Raising a lower bound with T1 and T2 operators, a few at a time: one C–C π bond and one C–O π bond of crotonaldehyde with its C1–C2–C3–C4 dihedral at 150°

Crotonaldehyde (C₄H₆O, SMILES C/C=C/C=O, with its heavy atoms numbered from the left), turned about its C2–C3 bond so that the dihedral C1–C2–C3–C4 is 150° (from 180°). Bond lengths in Å: C2–C3 1.33; C4–O 1.21. We keep 4 electrons in 4 atom-centred combinations of RHF/6-31G orbitals, and freeze the other 34. They are 1 = p(C2), 2 = p(C3), 3 = p(C4), 4 = p(O).

Let a_p and b_p remove an up and a down electron from orbital p, and E_pq = a_p†a_q + b_p†b_q. Then H = Σ h_pq E_pq + ½ Σ (pq|rs) (E_pq E_rs − δ_qr E_ps) is defined by these rounded integrals, with h_pq = h_qp and (pq|rs) = (qp|rs) = (rs|pq). Any others are set to zero. That can drop small repulsion integrals, apart from their mean field, which we add to h. With that and the rounding, this H is only a model of the active space. Energies are in millihartree.
h11 = −985, h22 = −1187, h33 = −1273, h44 = −1413, h12 = −146, h13 = 4, h23 = −114, h24 = 8, h34 = −158
(11|11) = 619, (11|22) = 332, (11|33) = 205, (11|44) = 145, (22|22) = 617, (22|33) = 314, (22|44) = 211, (33|33) = 646, (33|44) = 369, (44|44) = 816
(12|12) = 6, (23|23) = 4, (34|34) = 5
(11|12) = −13, (11|14) = 4, (11|23) = −2, (11|34) = −3, (22|12) = −12, (22|23) = −6, (22|24) = 5, (22|34) = −4, (33|12) = −3, (33|23) = −9, (33|34) = −8, (44|12) = −2, (44|14) = 4, (44|23) = −6, (44|24) = 5, (44|34) = −16

E₀ is the lowest energy of this finite-basis H for N↑ = 2 up and N↓ = 2 down electrons. Write u_p = a_p†a_p and d_p = b_p†b_p for the occupations. ⟨H⟩ is linear in the moments, the expectation values of normal-ordered products, which make up the reduced density matrices (RDMs). As H is real, we can take the state to be real, so that a product and its adjoint have the same moment. We also average every state over exchanging up and down, so that ⟨d1⟩ = ⟨u1⟩ and so on. Minimizing ⟨H⟩ over all values of the moments that meet a chosen set of necessary conditions is a semidefinite program, and gives a lower bound (the variational 2-RDM method, or bootstrap).

The N-representability conditions that we impose are:
- Sum rules: ⟨(N↑ − 2)X⟩ = ⟨(N↓ − 2)X⟩ = 0, where X is 1, a_p†a_q or b_p†b_q.
- The square O†O has ⟨O†O⟩ ≥ 0 for every real combination O of the operators in a chosen basis, so that their moment matrix ⟨A†B⟩ is positive semidefinite. It has a block for each way of changing N↑ and N↓, up to exchanging them: a†a (with b†b and 1), a†b, aa, ba, a†a†, a†b†, a and a†. Complete blocks give the P (pair), Q (hole pair) and G (particle–hole) conditions.

For a cubic operator O, the three-body terms cancel in the anticommutator {O†, O} = O†O + OO†, which we take as its square. So ⟨{O†, O}⟩ ≥ 0 is one more condition on the same moments (Erdahl). Cubic operators in the basis get blocks of their own, with entries ⟨{A†, B}⟩. The blocks are a†aa (with b†ba) and b†aa, which if complete give the T2 condition, and aaa and baa, which give T1.

This H is small enough to diagonalize, so we do that first. To make a trial state, we take the main kets of the exact lowest state, and optimize and round their amplitudes. This trial state, which we don't normalize, gives an upper bound. In its kets, pq creates the singlet pair a_p†b_q† + a_q†b_p†, and pp creates a_p†b_p†.
ψ = 200|12 44⟩ + 196|12 34⟩ + 161|22 44⟩ + 155|22 34⟩ + 125|11 34⟩ + 109|11 44⟩ + 88|12 33⟩ − 71|14 33⟩ + 69|13 44⟩ + 61|22 33⟩ + 60|23 44⟩ + 55|11 33⟩ − 52|24 33⟩ − 44|14 22⟩ − 29|14 23⟩ + 26|11 24⟩ − 15|13 22⟩ + 13|33 44⟩ + 11|11 23⟩
Its energy is U ≈ −3770.760, and its correlation energy, counted from the determinant of its most occupied natural orbitals, is 60. The orbitals hold 0.90, 1.04, 0.81 and 1.26 electrons, each rounded separately. By the gap we mean U minus the lower bound, and by a gain or loss a rise or fall of the lower bound. We also use E₀ to judge our progress and decide when to stop.

We start with every linear and quadratic operator in the basis. The bound is then −3772.374.

At each step we look for single operators or small groups that would rule out the current minimizer, and shortlist them, mainly by cheap estimates that use ψ. We try each candidate by solving again, and keep the one that raises the bound most per operator. Those that we show or work through are picked afterwards: the winner, and a sample that favours large gains and violations. Choices are made before rounding, and ties or very near ties are broken arbitrarily. Gains, losses and computed bounds follow from the rounded gaps, so a very small gain or loss shows as zero. Moments, matrix entries, weights and other diagnostics are each rounded from unrounded values, so they can disagree in the last digits, or show as zero when small. Numbers are computed in floating point unless they are called proved. Proved bounds are rounded outwards, and the windows between them come from the printed numbers, as do percentages. By the minimizer we mean the optimal moments, taken near their analytic centre if they aren't unique.

The dual solution is a certificate: it writes ⟨H⟩ as the bound plus nonnegative terms, such as weighted squares. A term's slack is its value in ψ, so the slacks add up to the gap and show where the bound, or ψ, falls short. In a tight certificate, an operator's square can therefore have a large weight only if the operator nearly annihilates ψ. A certificate's split into squares isn't unique, so squares that we quote in different places can come from different splits.

Step 1. The gap is 1.614. We try 12 candidates, and show 5.
Terms with most slack, taking at most one from each block: the square of u1 + d1 + 0.65 u2 − 1.74 + … with weight 360 has 0.30; the square of b3a3 + 0.61 b4a4 − 0.49 b4a3 − 0.49 b3a4 + … with weight 108 has 0.24.
Gains from some candidates: b1†a4a1, b2†a3a1, b3†a3a2, b3†a4a3 and b4†a3a2 → 0.250; b1†a4a1, b2†a4a3, b3†a2a1, b3†a4a2 and b3†a4a3 → 0.051; b2a2a1, b1a3a2, b2a3a2 and b2a4a2 → 0.003; b3a2a1, b3a4a1, b4a4a1, b1a3a2 and b2a4a2 → 0.250; b4a4a2 and b3a4a3 → 0.023.
A larger group can help where its members can't. So when progress is slow, we may also add many of a block's operators at once, and repeatedly drop those that the certificate needs least. Of the groups along the way that are small enough for one step (never over 14) and keep over 15% of the gain that the pruning starts with, we take the one that gains most per operator. Blocks that are hardly violated or lack fewer than four operators are left out. A dash means that the operators added gain too little to be worth pruning, or that pruning left no such group. In block a†aa the pruning starts from only 64 of the missing operators.
block | lowest eigenvalue if complete | missing operators | gain from all | group left by pruning | its gain | per operator
a†aa | −0.010 | 88 | 1.601 | – | – | –
b†aa | −0.0061 | 24 | 1.590 | b1†a4a3, b2†a3a1, b2†a4a1, b3†a2a1, b3†a4a3, b4†a2a1 | 0.759 | 0.127
baa | −0.0061 | 24 | 1.590 | b1a2a1, b3a2a1, b2a3a2, b2a4a2, b3a4a3, b4a4a3 | 0.759 | 0.127
We keep b1†a4a3, b2†a3a1, b2†a4a1, b3†a2a1, b3†a4a3 and b4†a2a1.

Step 2. The gap is 0.855. We try 24 candidates.
As a check, we then solve for each operator not yet in block b†aa, with these gains: b1†a2a1 → 0.022; b1†a3a1 → 0.025; b1†a4a1 → 0.001; b1†a3a2 → 0.027; b1†a4a2 → 0.023; b2†a2a1 → 0.032; b2†a3a2 → 0.025; b2†a4a2 → 0.065; b2†a4a3 → 0.086; b3†a3a1 → 0.077; b3†a4a1 → 0.001; b3†a3a2 → 0.039; b3†a4a2 → 0.011; b4†a3a1 → 0.095; b4†a4a1 → 0.055; b4†a3a2 → 0.013; b4†a4a2 → 0.060; b4†a4a3 → 0.008.
The best of these is also the best of our candidates. We keep b4†a3a1, which takes two electrons from p(C2) and p(C4) and puts one into p(O). To see why b3†a2a1 and b4†a3a1 go together, note that (b3†a2a1)†|14 33⟩ = (b4†a3a1)†|12 44⟩. These kets have amplitudes −71 and 200 in ψ, so they cancel in the adjoint of b3†a2a1 + 0.35 b4†a3a1. Its square averages to 0.0020 in ψ, against 0.024 for b3†a2a1 alone. The new certificate has b4†a3a1 in the square of b3†a2a1 + 0.43 b4†a3a1 + 0.28 b4†a2a1 + 0.15 b2†a3a1 + …, with weight 196, and its cross terms with b4†a3a1 supply 26 of the coefficient 32 of ⟨a2†a4⟩ in ⟨H⟩.

If a square averages to −v at the minimizer, forcing it up to zero should raise the bound by about kv²/2, where k is its stiffness. A new operator often gains more than that, since it allows other squares too. One extra solve gives the stiffness of every square: 1/k = gᵀ(∇²Φ)⁻¹g, where g is the gradient of that average with respect to the independent moments, and Φ = −μ Σ log det is the interior-point solver's barrier, summed over the blocks and scalar inequalities, at the central path's point with μ = gap/200.

Step 3. The gap is 0.760. We try 23 candidates, and show 11.
Terms with most slack: the square of b3†a2a1 − 0.89 b4†a2a1 + 0.85 b1†a4a3 − 0.46 b3†a4a3 + … with weight 170 has 0.14; the square of u1 + d1 + 0.53 u2 − 1.78 + … with weight 217 has 0.11.
(a) The minimizer has ⟨u1u4⟩ = 0.250 (0.255 in ψ). For A = b2†a4a3, B = b1†a4a3 and C = b2†a4a1,
⟨{A†, A}⟩ = ⟨u2⟩ − ⟨u2d3⟩ − ⟨u2d4⟩ + ⟨u3u4⟩ = 0.02766
⟨{A†, B}⟩ = ⟨a1†a2⟩ − ⟨d3a1†a2⟩ − ⟨d4a1†a2⟩ = −0.01591, ⟨{B†, B}⟩ = ⟨u1⟩ − ⟨u1d3⟩ − ⟨u1d4⟩ + ⟨u3u4⟩ = 0.01671
⟨{A†, C}⟩ = ⟨u4a1†a3⟩ − ⟨d2a1†a3⟩ = 0.05647, ⟨{B†, C}⟩ = −⟨a1†b1†b3a2⟩ = −0.02040, ⟨{C†, C}⟩ = ⟨u2⟩ + ⟨u1u4⟩ − ⟨u1d2⟩ − ⟨u2d4⟩ = 0.1328
So O = A + 0.5B − 0.34C has ⟨{O†, O}⟩ = −0.00018, against 0.00047 in ψ.
Adding b2†a4a3 would give the enlarged matrix the lowest eigenvalue −0.00060, whose eigenvector's square has stiffness 460000, which suggests a gain of 0.083. It gains 0.081.
(b) The minimizer has ⟨a2†b3†b4a3⟩ = 0.0700 (0.0676 in ψ; coefficient 0 in ⟨H⟩) and ⟨d4a2†a3⟩ = 0.0911 (0.0902 in ψ; coefficient −24 in ⟨H⟩, counting every term with this moment). For A = b4†a2a1, B = b4†a3a1, C = b3†a3a1 and D = b2†a4a1,
⟨{A†, A}⟩ = ⟨u4⟩ + ⟨u1u2⟩ − ⟨u1d4⟩ − ⟨u2d4⟩ = 0.02062
⟨{A†, B}⟩ = ⟨u1a2†a3⟩ − ⟨d4a2†a3⟩ = −0.05206, ⟨{B†, B}⟩ = ⟨u4⟩ + ⟨u1u3⟩ − ⟨u1d4⟩ − ⟨u3d4⟩ = 0.1873
⟨{A†, C}⟩ = −⟨a2†b3†b4a3⟩ = −0.06996, ⟨{B†, C}⟩ = ⟨a3†a4⟩ − ⟨d1a3†a4⟩ − ⟨d3a3†a4⟩ = 0.0991, ⟨{C†, C}⟩ = ⟨u3⟩ + ⟨u1u3⟩ − ⟨u1d3⟩ − ⟨u3d3⟩ = 0.334
⟨{A†, D}⟩ = −⟨a2†b2†b4a4⟩ = 0.0034, ⟨{B†, D}⟩ = −⟨a2†b3†b4a4⟩ = 0.013, ⟨{C†, D}⟩ = −⟨a2†b3†b4a3⟩ = −0.070, ⟨{D†, D}⟩ = ⟨u2⟩ + ⟨u1u4⟩ − ⟨u1d2⟩ − ⟨u2d4⟩ = 0.13
So O = A + 0.2B + 0.16C + 0.04D has ⟨{O†, O}⟩ = −0.00041, against 0.00019 in ψ.
Adding b3†a3a1 would give eigenvalue −0.00075 and stiffness 490000, so we expect 0.14. It gains 0.149.
Gains from other candidates: b1†a3a1 → 0.063; b1†a4a2 → 0.019; b2†a2a1 → 0.093; b2†a3a2 → 0.057; b2†a4a2 → 0.052; b3†a3a1, b3†a4a1 and b3†a3a2 → 0.358; b3†a4a1 → 0.029; b4†a3a2 → 0.007; b4†a4a2 → 0.064.
We keep b3†a3a1, which takes two electrons from p(C2) and p(C4) and puts one into p(C4).

Step 4. The gap is 0.611. We try 23 candidates, and show 9.
Slack in each block or other part of the certificate, leaving out any that rounds to zero: a†a 0.23, a†b 0.12, aa 0.03, ba 0.06, a†a† 0.03, a†b† 0.05, b†aa 0.09.
The minimizer has ⟨u1d3⟩ = 0.1742 (0.1733 in ψ) and ⟨a1†b2†b3a2⟩ = 0.0712 (0.0698 in ψ; coefficient 0 in ⟨H⟩). For A = b1†a4a3, B = b2†a4a2, C = b3†a4a3 and D = b2†a4a1,
⟨{A†, A}⟩ = ⟨u1⟩ − ⟨u1d3⟩ − ⟨u1d4⟩ + ⟨u3u4⟩ = 0.01677
⟨{A†, B}⟩ = −⟨a1†b2†b3a2⟩ = −0.07122, ⟨{B†, B}⟩ = ⟨u2⟩ + ⟨u2u4⟩ − ⟨u2d2⟩ − ⟨u2d4⟩ = 0.3527
⟨{A†, C}⟩ = ⟨a1†a3⟩ − ⟨d3a1†a3⟩ − ⟨d4a1†a3⟩ = 0.00443, ⟨{B†, C}⟩ = −⟨a2†b3†b2a3⟩ = −0.0442, ⟨{C†, C}⟩ = ⟨u3⟩ + ⟨u3u4⟩ − ⟨u3d3⟩ − ⟨u3d4⟩ = 0.0250
⟨{A†, D}⟩ = −⟨a1†b1†b3a2⟩ = −0.01997, ⟨{B†, D}⟩ = ⟨u4a1†a2⟩ − ⟨d2a1†a2⟩ = 0.0310, ⟨{C†, D}⟩ = −⟨a1†b3†b2a3⟩ = −0.0071, ⟨{D†, D}⟩ = ⟨u2⟩ + ⟨u1u4⟩ − ⟨u1d2⟩ − ⟨u2d4⟩ = 0.133
So O = A + 0.22B + 0.2C + 0.11D has ⟨{O†, O}⟩ = −0.00021, against 0.00032 in ψ.
Adding b2†a4a2 would give eigenvalue −0.00035 and stiffness 290000, so we expect 0.018. It gains 0.031.
Other candidates:
add | lowest eigenvector of the enlarged matrix | eigenvalue −v | eigenvector's square in ψ | k | kv²/2 | gain
b1†a2a1, b3†a4a1, b3†a3a2 | 0.5 b1†a2a1 + 0.4 b3†a4a1 − 0.4 b3†a4a3 + 0.4 b4†a3a1 + … | −0.0016 | 0.00036 | 94000 | 0.12 | 0.298
b1†a3a1 | 0.7 b1†a4a3 − 0.5 b3†a4a3 − 0.3 b4†a3a1 − 0.1 b1†a3a1 + … | −0.00047 | 0.00034 | 180000 | 0.020 | 0.019
b1†a3a2 | 0.6 b3†a2a1 + 0.5 b1†a3a2 + 0.4 b2†a3a1 + 0.3 b3†a4a3 + … | −0.00046 | 0.00018 | 290000 | 0.031 | 0.044
b2†a4a3 | 0.8 b2†a4a3 − 0.4 b2†a4a1 + 0.3 b3†a4a3 − 0.2 b3†a2a1 + … | −0.00060 | 0.00014 | 200000 | 0.036 | 0.038
b3†a4a1, b3†a3a2 | 0.5 b3†a4a1 − 0.5 b3†a4a3 + 0.4 b4†a3a1 − 0.4 b3†a2a1 + … | −0.0013 | 0.00022 | 150000 | 0.13 | 0.209
b3†a3a2 | 0.8 b4†a2a1 − 0.4 b3†a2a1 + 0.4 b3†a4a3 − 0.1 b3†a3a2 + … | −0.00020 | 0.00012 | 860000 | 0.017 | 0.039
b4†a3a2 | 0.8 b4†a2a1 + 0.4 b1†a4a3 − 0.3 b3†a2a1 − 0.1 b4†a3a2 + … | −0.00030 | 0.00010 | 890000 | 0.040 | 0.060
b4†a4a2 | 0.8 b4†a2a1 + 0.3 b3†a4a3 − 0.3 b3†a2a1 + 0.1 b4†a4a2 + … | −0.00021 | 0.00010 | 1600000 | 0.035 | 0.060
We keep b3†a4a1 and b3†a3a2. Note that (b4†a3a1)†|22 44⟩ = −(b3†a3a2)†|12 34⟩. These kets have amplitudes 161 and 196 in ψ, so they cancel in the adjoint of b4†a3a1 + 0.82 b3†a3a2. Its square averages to 0.067 in ψ, against 0.18 for b4†a3a1 alone. The new certificate has b3†a3a2 in the square of b4†a2a1 + 0.8 b3†a4a3 − 0.7 b3†a4a1 − 0.38 b4†a3a1 − 0.28 b3†a3a2 + …, with weight 89.

Step 5. The gap is 0.402. We try 22 candidates, and show 9.
Terms with most slack: the square of a2†b1 − 0.87 a1†b2 + 0.84 a1†b1 − 0.53 a4†b3 + … with weight 103 has 0.06; the square of b4†a2a1 + 0.53 b4†a3a1 + 0.48 b3†a4a1 − 0.48 b3†a2a1 + … with weight 147 has 0.05.
(a) The minimizer has ⟨a1†b3†b1a3⟩ = −0.0171 (−0.0146 in ψ; coefficient 0 in ⟨H⟩) and ⟨a1†b3†b2a2⟩ = 0.0655 (0.0650 in ψ; coefficient 0 in ⟨H⟩). For A = b1a4a3, B = b2a4a2 and C = b3a4a1,
⟨{A†, A}⟩ = 1 − ⟨u1⟩ − ⟨u3⟩ − ⟨u4⟩ + ⟨u1d3⟩ + ⟨u1d4⟩ + ⟨u3u4⟩ = 0.03123
⟨{A†, B}⟩ = ⟨a1†b3†b2a2⟩ = 0.06545, ⟨{B†, B}⟩ = 1 − 2⟨u2⟩ − ⟨u4⟩ + ⟨u2u4⟩ + ⟨u2d2⟩ + ⟨u2d4⟩ = 0.17496
⟨{A†, C}⟩ = ⟨a1†b3†b1a3⟩ = −0.01707, ⟨{B†, C}⟩ = ⟨a1†b3†b2a2⟩ = 0.0655, ⟨{C†, C}⟩ = 1 − ⟨u1⟩ − ⟨u3⟩ − ⟨u4⟩ + ⟨u1u4⟩ + ⟨u1d3⟩ + ⟨u3d4⟩ = 0.2753
So O = A − 0.44B + 0.17C has ⟨{O†, O}⟩ = −0.00014, against 0.00077 in ψ.
Adding b3a4a1, b2a4a2 and b1a4a3 would give eigenvalue −0.00011 and stiffness 150000, so we expect 0.001. They gain 0.001.
(b) The minimizer has ⟨a1†b3†b1a3⟩ = −0.0171 (−0.0146 in ψ; coefficient 0 in ⟨H⟩) and ⟨a1†b3†b2a2⟩ = 0.0655 (0.0650 in ψ; coefficient 0 in ⟨H⟩). For A = b1†a2a1, B = b2†a3a1, C = b3†a3a2 and D = b2†a4a1,
⟨{A†, A}⟩ = ⟨u1⟩ + ⟨u1u2⟩ − ⟨u1d1⟩ − ⟨u1d2⟩ = 0.03123
⟨{A†, B}⟩ = −⟨a1†b3†b2a2⟩ = −0.06545, ⟨{B†, B}⟩ = ⟨u2⟩ + ⟨u1u3⟩ − ⟨u1d2⟩ − ⟨u2d3⟩ = 0.1750
⟨{A†, C}⟩ = ⟨a1†b3†b1a3⟩ = −0.0171, ⟨{B†, C}⟩ = −⟨a1†b3†b2a2⟩ = −0.0655, ⟨{C†, C}⟩ = ⟨u3⟩ + ⟨u2u3⟩ − ⟨u2d3⟩ − ⟨u3d3⟩ = 0.275
⟨{A†, D}⟩ = −⟨a1†b4†b2a2⟩ = 0.0191, ⟨{B†, D}⟩ = ⟨u1a3†a4⟩ − ⟨d2a3†a4⟩ = −0.0225, ⟨{C†, D}⟩ = 0, ⟨{D†, D}⟩ = ⟨u2⟩ + ⟨u1u4⟩ − ⟨u1d2⟩ − ⟨u2d4⟩ = 0.13
So O = A + 0.4B + 0.16C − 0.07D has ⟨{O†, O}⟩ = −0.00072, against 0.00018 in ψ.
Adding b1†a2a1 would give eigenvalue −0.0010 and stiffness 140000, so we expect 0.070. It gains 0.089.
Gains from other candidates: b1†a4a1, b3†a4a2 and b4†a4a1 → 0.200; b1†a3a2 → 0.046; b2†a2a1 → 0.028; b2†a4a2 → 0.037; b2†a4a3 → 0.048; b3†a4a2 → 0.033; b4†a4a2 → 0.064.
We keep b1†a2a1, which takes two electrons from p(C2) and p(C3) and puts one into p(C2). Note that (b1†a2a1)†|13 44⟩ = −(b2†a3a1)†|22 44⟩. These kets have amplitudes 69 and 161 in ψ, so they cancel in the adjoint of b1†a2a1 + 0.43 b2†a3a1. Its square averages to 0.0072 in ψ, against 0.031 for b1†a2a1 alone. The new certificate has b1†a2a1 in the square of b1†a2a1 − 0.88 b3†a4a3 + 0.64 b3†a4a1 + 0.64 b2†a3a1 + …, with weight 70.

Step 6. The gap is 0.313. We try 20 candidates, and show 9.
The minimizer has ⟨u1u4⟩ = 0.2522 (0.2546 in ψ). For A = b2†a4a3, B = b1†a4a3, C = b2†a4a1 and D = b3†a3a1,
⟨{A†, A}⟩ = ⟨u2⟩ − ⟨u2d3⟩ − ⟨u2d4⟩ + ⟨u3u4⟩ = 0.02749
⟨{A†, B}⟩ = ⟨a1†a2⟩ − ⟨d3a1†a2⟩ − ⟨d4a1†a2⟩ = −0.01515, ⟨{B†, B}⟩ = ⟨u1⟩ − ⟨u1d3⟩ − ⟨u1d4⟩ + ⟨u3u4⟩ = 0.01680
⟨{A†, C}⟩ = ⟨u4a1†a3⟩ − ⟨d2a1†a3⟩ = 0.05683, ⟨{B†, C}⟩ = −⟨a1†b1†b3a2⟩ = −0.01897, ⟨{C†, C}⟩ = ⟨u2⟩ + ⟨u1u4⟩ − ⟨u1d2⟩ − ⟨u2d4⟩ = 0.1352
⟨{A†, D}⟩ = ⟨a1†b2†b3a4⟩ = −0.0141, ⟨{B†, D}⟩ = ⟨a1†b1†b4a3⟩ = −0.0058, ⟨{C†, D}⟩ = −⟨a2†b3†b4a3⟩ = −0.0680, ⟨{D†, D}⟩ = ⟨u3⟩ + ⟨u1u3⟩ − ⟨u1d3⟩ − ⟨u3d3⟩ = 0.33
So O = A + 0.5B − 0.37C − 0.02D has ⟨{O†, O}⟩ = −0.00018, against 0.00038 in ψ.
Adding b2†a4a3 would give eigenvalue −0.00065 and stiffness 190000, so we expect 0.040. It gains 0.071.
Gains from other candidates: b1†a3a1 → 0.036; b1†a4a1 → 0.021; b2†a2a1 → 0.047; b2†a3a2 → 0.039; b2†a4a2 → 0.021; b4†a4a1 and b4†a4a3 → 0.076; b4†a3a2 → 0.062; b4†a4a2 → 0.048.
We keep b2†a4a3, which takes two electrons from p(C4) and p(O) and puts one into p(C3). Note that b2†a4a3|14 33⟩ = −b2†a4a1|11 34⟩. These kets have amplitudes −71 and 125 in ψ, so they cancel in b2†a4a3 − 0.57 b2†a4a1. Its square averages to 0.0073 in ψ, against 0.028 for b2†a4a3 alone. The new certificate has b2†a4a3 in the square of b4†a2a1 − 0.83 b2†a4a3 − 0.52 b3†a2a1 + 0.27 b2†a4a1 + …, with weight 148.

Step 7. The gap is 0.242. We try 16 candidates, and show 9.
add | eigenvector | −v | in ψ | k | kv²/2 | gain
b1†a3a1 | 0.6 b1†a4a3 − 0.5 b4†a3a1 − 0.4 b3†a4a1 − 0.1 b1†a3a1 + … | −0.00040 | 0.000089 | 450000 | 0.036 | 0.047
b1†a4a1 | 0.6 b1†a4a3 − 0.4 b3†a2a1 + 0.4 b3†a4a3 − 0.2 b1†a4a1 + … | −0.00021 | 0.00012 | 580000 | 0.013 | 0.017
b1†a4a2 | 0.5 b2†a4a1 + 0.4 b1†a4a2 − 0.4 b1†a4a3 − 0.3 b2†a4a3 + … | −0.00021 | 0.000025 | 1100000 | 0.024 | 0.037
b2†a3a2 | 0.6 b4†a3a1 + 0.4 b3†a4a1 − 0.4 b1†a4a3 − 0.1 b2†a3a2 + … | −0.00025 | 0.000070 | 480000 | 0.015 | 0.026
b2†a4a2 | 0.6 b1†a2a1 − 0.6 b1†a4a3 − 0.3 b3†a4a3 − 0.2 b2†a4a2 + … | −0.00017 | 0.00012 | 370000 | 0.005 | 0.009
b2†a4a2, b3†a4a2, b4†a4a1 | 0.6 b3†a4a3 − 0.4 b4†a4a1 − 0.4 b2†a4a3 − 0.3 b3†a3a1 + … | −0.00093 | 0.00010 | 120000 | 0.052 | 0.119
b3†a4a2 | 0.5 b1†a4a3 + 0.5 b2†a4a3 − 0.4 b3†a4a3 + 0.2 b3†a4a2 + … | −0.00022 | 0.000012 | 700000 | 0.017 | 0.029
b4†a4a1 | 0.5 b4†a3a1 + 0.5 b4†a4a1 + 0.4 b3†a4a1 + 0.3 b3†a2a1 + … | −0.00037 | 0.000081 | 470000 | 0.032 | 0.045
b4†a4a2 | 0.6 b3†a3a2 + 0.5 b4†a2a1 + 0.5 b4†a4a2 − 0.3 b3†a2a1 + … | −0.00069 | 0.000041 | 170000 | 0.040 | 0.042
We keep b1†a3a1, which takes two electrons from p(C2) and p(C4) and puts one into p(C2).

Step 8. The gap is 0.195. We try 15 candidates, and show 7.
Terms with most slack: the square of a4†b3 + 0.76 a3†b3 − 0.57 a3†b4 − 0.27 a4†b2 + … with weight 173 has 0.040; the square of a1†a2 − b1†b2 − a4†a3 + b4†b3 + … with weight 23 has 0.022.
add | eigenvector | −v | in ψ | k | kv²/2 | gain
b1†a4a1 | 0.7 b1†a4a3 − 0.4 b3†a2a1 + 0.4 b1†a2a1 − 0.2 b1†a4a1 + … | −0.00012 | 0.000015 | 2800000 | 0.020 | 0.022
b1†a4a1, b4†a4a1, b4†a4a3 | 0.5 b4†a4a1 − 0.5 b3†a4a3 − 0.5 b4†a4a3 + 0.3 b3†a3a1 + … | −0.00071 | 0.000015 | 190000 | 0.048 | 0.112
b1†a3a2 | 0.6 b1†a3a2 − 0.6 b1†a2a1 + 0.4 b2†a3a1 − 0.1 b4†a3a1 + … | −0.00040 | 0.000022 | 370000 | 0.030 | 0.046
b3†a4a2 | 0.5 b1†a4a3 − 0.5 b3†a4a3 − 0.4 b3†a2a1 + 0.1 b3†a4a2 + … | −0.00022 | 0.000005 | 1100000 | 0.027 | 0.039
b4†a4a1, b4†a4a3 | 0.6 b4†a4a1 − 0.4 b3†a4a3 − 0.4 b4†a4a3 + 0.3 b3†a3a1 + … | −0.00061 | 0.000012 | 230000 | 0.043 | 0.060
b4†a3a2 | 0.5 b3†a4a3 + 0.5 b3†a2a1 − 0.5 b1†a4a3 + 0.1 b4†a3a2 + … | −0.00023 | 0.000005 | 1200000 | 0.032 | 0.037
b4†a4a3 | 0.6 b3†a4a3 + 0.5 b3†a2a1 − 0.4 b1†a4a3 + 0.3 b4†a4a3 + … | −0.00015 | 0.000011 | 1800000 | 0.020 | 0.027
We keep b1†a3a2, which takes two electrons from p(C3) and p(C4) and puts one into p(C2). Note that (b1†a3a2)†|11 34⟩ = −(b2†a3a1)†|22 34⟩. These kets have amplitudes 125 and 155 in ψ, so they cancel in the adjoint of b1†a3a2 + 0.81 b2†a3a1. Its square averages to 0.026 in ψ, against 0.13 for b1†a3a2 alone. The new certificate has b1†a3a2 in the square of b1†a3a2 + 0.88 b2†a3a1 + 0.35 b3†a2a1 − 0.28 b1†a2a1 + …, with weight 130.

Step 9. The gap is 0.149. We try 18 candidates, and show 8.
add | eigenvector | −v | in ψ | k | kv²/2 | gain
b1†a4a1, b4†a3a2 | 0.7 b3†a4a3 − 0.4 b4†a2a1 − 0.3 b1†a4a1 + 0.2 b4†a3a2 + … | −0.00044 | 0.000016 | 470000 | 0.045 | 0.069
b1†a4a2 | 0.5 b2†a3a1 − 0.4 b4†a2a1 + 0.4 b1†a3a2 + 0.3 b1†a4a2 + … | −0.000046 | 0.000027 | 4100000 | 0.004 | 0.010
b2†a4a2, b3†a4a2, b4†a4a1 | 0.6 b3†a4a3 − 0.6 b4†a4a1 − 0.4 b3†a3a1 − 0.2 b2†a4a3 + … | −0.00070 | 0.000012 | 220000 | 0.054 | 0.087
b2†a4a2, b4†a4a1, b4†a3a2 | 0.6 b3†a4a3 − 0.5 b4†a4a1 − 0.4 b3†a3a1 + 0.2 b4†a3a2 + … | −0.00072 | 0.000011 | 240000 | 0.062 | 0.092
b3†a4a2 | 0.6 b1†a4a3 − 0.5 b3†a4a3 − 0.4 b3†a2a1 + 0.1 b3†a4a2 + … | −0.00018 | 0.000006 | 2300000 | 0.037 | 0.053
b4†a4a1 | 0.6 b4†a4a1 + 0.4 b3†a3a1 − 0.3 b4†a2a1 + 0.3 b3†a4a1 + … | −0.00038 | 0.00010 | 340000 | 0.025 | 0.032
b4†a3a2 | 0.5 b1†a4a3 − 0.5 b3†a4a3 + 0.5 b4†a2a1 − 0.1 b4†a3a2 + … | −0.00022 | 0.000007 | 2100000 | 0.051 | 0.063
b4†a4a2 | 0.6 b4†a2a1 + 0.6 b3†a3a2 + 0.5 b4†a4a2 + 0.2 b2†a3a1 + … | −0.00050 | 0.000027 | 300000 | 0.038 | 0.042
We keep b4†a3a2, which takes two electrons from p(C3) and p(C4) and puts one into p(O).

With 15 operators added, the bound is −3770.846 and the gap is 0.086. We stop here, because little is left to gain in this way.

To judge what completing one block would gain, we can add up kv²/2 over the negative eigenvectors that it would have at the last minimizer:
block | lowest eigenvalue | Σ kv²/2 | gain
a†aa | −0.0011 | 0.12 | 0.073
b†aa | −0.00070 | 0.029 | 0.062
aaa | 0 | 0 | 0.000
baa | −0.00070 | 0.029 | 0.062
Completing every cubic block would leave a gap of 0.013.

A cheaper search takes the candidate with the highest score per operator at each step, without trying the others. Let −v be the lowest eigenvalue that the candidate's block would have at the minimizer, and s the average in ψ of that eigenvector's square. From the same start, each score picks up to 13 operators, and stops sooner if it finds no candidate that fits. These are its picks, and the gap after each:
By the violation v: b2†a3a2, b3†a4a2 and b4†a4a3 → 1.510; b1†a4a2 and b2†a4a3 → 1.019; b4†a2a1 → 0.949; b4†a3a1 → 0.867; b4†a4a1 → 0.715; b3†a2a1 → 0.590; b3†a4a1 → 0.501; b3†a3a1 → 0.449; b2†a4a1 → 0.338; b3†a4a3 → 0.272.
By the relative violation v/(v + s): b2†a3a2, b3†a4a2 and b4†a4a3 → 1.510; b4†a2a1 → 1.446; b1†a3a1 → 1.409; b4†a3a1 → 1.368; b3†a3a1 → 1.144; b3†a2a1 → 0.958; b1†a3a2 → 0.849; b4†a4a1 → 0.710; b3†a4a3 → 0.671; b2†a3a1 → 0.597; b1†a2a1 → 0.418.
By their product v²/(v + s): b2†a3a2, b3†a4a2, b4†a2a1 and b4†a4a3 → 1.446; b1†a4a2 and b2†a4a3 → 0.949; b4†a3a1 → 0.867; b1†a4a1 → 0.692; b1†a4a3 → 0.638; b1†a3a1 → 0.606; b2†a4a2 → 0.511; b2†a4a1 → 0.373; b2†a2a1 → 0.222.
By the estimate kv²/2, capped at gap × v/(v + s): b2†a3a2, b3†a4a2, b4†a2a1 and b4†a4a3 → 1.446; b1†a4a2 and b2†a4a3 → 0.949; b1†a4a1 and b3†a2a1 → 0.683; b2†a4a1 → 0.556; b2†a2a1 → 0.480; b4†a3a1 → 0.423; b4†a4a1 → 0.339; b3†a3a1 → 0.250.
The search above, which also added many operators at once and pruned them, left 0.195 after 13 operators.

The sum-of-squares certificate for the conditions that we chose, rounded to rational numbers and verified in exact arithmetic, proves E₀ ≥ −3770.847. These are some of its main squares:
weight | operator | slack
369 | b4†a2a1 − 0.32 b3†a2a1 − 0.15 b2†a3a1 + 0.15 b1†a4a3 + … | 0.002
291 | b3†a2a1 + 0.32 b2†a3a1 + 0.28 b1†a3a2 + 0.25 b3†a4a3 + … | 0.002
177 | b1†a4a3 − 0.5 b3†a4a3 − 0.39 b1†a2a1 − 0.37 b4†a3a1 + … | 0.001
135 | b2†a3a1 + 0.81 b1†a3a2 + 0.57 b1†a2a1 − 0.18 b4†a3a1 + … | 0.001
93 | b3†a4a3 − 0.94 b1†a2a1 − 0.73 b4†a3a1 + 0.65 b1†a3a2 + … | 0.003
13 | b2†a4a3 + 0.62 b4†a3a1 + 0.49 b3†a4a1 − 0.44 b2†a4a1 + … | 0.0002

With the trial state, we have proved −3770.847 ≤ E₀ ≤ −3770.759, a window of 0.088, or 0.15% of ψ's correlation energy. Our earlier diagonalization gave E₀ ≈ −3770.773, so the lower bound is off by 0.074 and the upper by 0.014.